Weighted clusters for a compass-type model on a partly bond-decorated Shastry–Sutherland lattice, K = (1, 0.5, 0.5)

Spins 1/2 with Pauli matrices σ = (X, Y, Z) sit on the infinite Shastry–Sutherland lattice with an extra site on each bond of one kind. Its 2D cell has six sites (A1 to A4, B1, B2), and A2(0,1) is A2 shifted by (0,1) cells. Each cell's twelve bonds form three symmetry classes:
class 1, K₁ = 1: x-bonds A1–A2, A1–A2(0,1); y-bonds A3–A4, A3–A4(0,1) (original bonds, making chains)
class 2, K₂ = 0.5: x-bonds A1–A3(−1,0), A2–A4; y-bonds A1–A3, A2–A4(−1,0) (original bonds, making chains)
class 3, K₃ = 0.5: x-bonds A1–B2, A2–B1; y-bonds A3–B1, A4–B2(1,−1) (making three-site paths)
H = Σ K σᵞᵢσᵞⱼ counts each bond once. Here γ is the bond's own axis. Bound the ground-state energy per site, e.

Bounds are rounded outwards (lower ones down, upper ones up). Gaps and percentages come from the printed numbers.

Let k₁, k₂, k₃ be the means of ⟨σᵞσᵞ⟩ over each class. Then e = (2/3)k₁ + (1/3)k₂ + (1/3)k₃. A symmetry that permutes the bonds' axes permutes X, Y and Z with them, by a rotation that includes time reversal if the permutation is odd. A site's half of its bonds splits by axis into anticommuting sums, with norms (1.5, 0.25) at A1 and (0.25, 0.25) at B1. Their squares add, so e ≥ −(2/3)√(1.5² + 0.25²) − (1/3)√(0.25² + 0.25²) ≥ −1.1317.

Any state bounds e from above. These repeat a unit along the given cell vectors, perhaps with commuting or disjoint gates on top, so that interval arithmetic can evaluate them on the infinite lattice.
optimized unit | repeated by | e ≤
six unentangled spins | (1,0) (0,1) | −0.9362
six spins with 12 commuting gates exp(−iθSᶻSᶻ), one a bond, in local axes | (1,0) (0,1) | −0.9378
one 12-site cluster | (1,1) (1,−1) | −0.9373
one 12-site cluster joined by two 4-site gates | (1,1) (1,−1) | −0.9378

For Anderson's cluster bound, spread one cell's total couplings, 4 for k₁, 2 for k₂ and 2 for k₃, over the matching terms in a cluster, to make an operator W. Averaged over its symmetry copies, ⟨W⟩ = 6e in the ground state, so e ≥ λ/6 for its lowest eigenvalue λ. The weights can be tuned, and other terms added with weights that cancel over equivalent places, since neither changes that average. These are four of 34 clusters tried with tuned weights, each the best trade-off of bound and simplicity in its size range, except IV, picked as a weaker contrast:
I, a class-1 bond with four of its eight neighbours: A1, A2, B1, A3, B2, A4(−1,0)
II, a class-3 bond with its five neighbours and one further site: A1, B2, A4(−1,1), A2(0,1), A3(−1,0), A2, A3, A2(−1,1)
III, B1 with its two neighbours and eight further sites: B1, A2, A3, A1, A4, A1(0,−1), A4(0,1), A1(1,0), A4(−1,0), B2(1,0), B2(0,−1)
IV, a square with seven of its eleven neighbours: A1, A2, A4, A3, B1, A1(1,0), A4(−1,0), A2(1,0), A3(−1,0), B2, B2(1,−1)

The table has certified lower bounds on e, with the number of free weights in brackets. The gap is from a row's best bound to the best trial state's energy, relative to that energy's magnitude, 0.9378.
cluster | sites | bonds by class | equal weights | tuned weights | added pair terms | added four-site terms | gap | seconds
I | 6 | 1+2+3 | −0.9750 | −0.9591 (3) | −0.9591 (14) | none free | 2.3% | 0.2
II | 8 | 3+4+2 | −0.9677 | −0.9475 (6) | −0.9445 (41) | not run | 0.71% | 0.9
III | 11 | 4+4+6 | −0.9611 | −0.9445 (4) | −0.9421 (20) | not run | 0.46% | 3
IV | 11 | 4+6+4 | −0.9960 | −0.9547 (4) | −0.9512 (23) | not run | 1.4% | 7
On III, tuned weights close 71% of the gap from −0.9611 and added pair terms 10%. The 8 sites of II beat the 11 of IV by 0.0067.

Number the sites of III from 1 to 11. Each row's terms share its weight evenly.
for | terms | equal weight | mean in a ground state of that W | tuned weight
k₁ | 2–4, 3–5 | 2 | −0.872 | 3.3
k₁ | 2–6, 3–7 | 2 | −0.970 | 0.7
k₂ | 2–5, 3–4 | 1 | −0.451 | 0.8
k₂ | 2–9, 3–8 | 1 | −0.228 | 1.2
k₃ | 1–2, 1–3 | 2/3 | −0.691 | 2
k₃ | 6–11, 7–10 | 2/3 | −0.707 | 0
k₃ | 8–10, 9–11 | 2/3 | −0.707 | 0
Equal weights let k₂ be −0.451 on 2–5 but −0.228 on the equivalent 2–9. Tuning gives these two terms the weights 0.40 and 0.60, and both means become −0.261 in a mixture of the tuned W's lowest states. With these rounded weights, interval Cholesky factorization proves W ≥ −5.6670, so e ≥ −0.9445.

That optimum still tells apart operators that the lattice makes equivalent. Added terms equalize the set below, the best of up to four tried, using one of the 16 further free weights.
added terms | mean beforehand | weight
X₄X₇, Y₅Y₆ | 0.008 | −0.4
X₅X₆, Y₄Y₇ | 0.258 | 0.4
The seven earlier weights are now 1.9, 2.1, 0.8, 1.2, 1.8, 0.1, 0.1. With this rounding, W ≥ −5.6545, so e ≥ −0.9425, a gain of 0.002. The table's −0.9421 comes from a separate certificate, with all 20 free weights tuned to seven decimals.

The best lower bound is the table's entry for III with added pair terms, whose certificate isn't printed. So −0.9421 ≤ e ≤ −0.9378. Diagonalizing 12 sites with periods (1,1) (1,−1) gives an uncertified −0.9386.
uncertified mean | optimum of cluster III | best trial state | difference × coefficient in e
k₁ | −0.9434 | −0.9550 | −0.0077
k₂ | −0.2434 | −0.2084 | 0.0117
k₃ | −0.6958 | −0.6951 | 0.0002
The last column adds up to 0.0042, which differs from cluster III's gap of 0.0043 owing to rounding.

Retuning cluster III, without added terms, at other values of K₃ gives these bounds, beside its uncertified means:
K₃ | e ≥ | k₁ | k₂ | k₃
−0.1 | −0.7609 | −0.93 | −0.29 | 0.67
0.1 | −0.7609 | −0.93 | −0.29 | −0.67
0.3 | −0.8521 | −0.93 | −0.27 | −0.69
0.7 | −1.0374 | −0.94 | −0.25 | −0.70
0.9 | −1.1306 | −0.94 | −0.24 | −0.70
1.3 | −1.3176 | −0.95 | −0.24 | −0.70
Used as a trial state at another K₃, the original ground state has energy e + ((2/3)k₃)(K₃ − 0.5), which can't be below that row's bound. Since e ≤ −0.9378, K₃ = 1.3 gives k₃ ≥ (−1.3176 + 0.9378)/(8/15) ≥ −0.713 and K₃ = 0.1 gives k₃ ≤ (−0.7609 + 0.9378)/(−4/15) ≤ −0.663.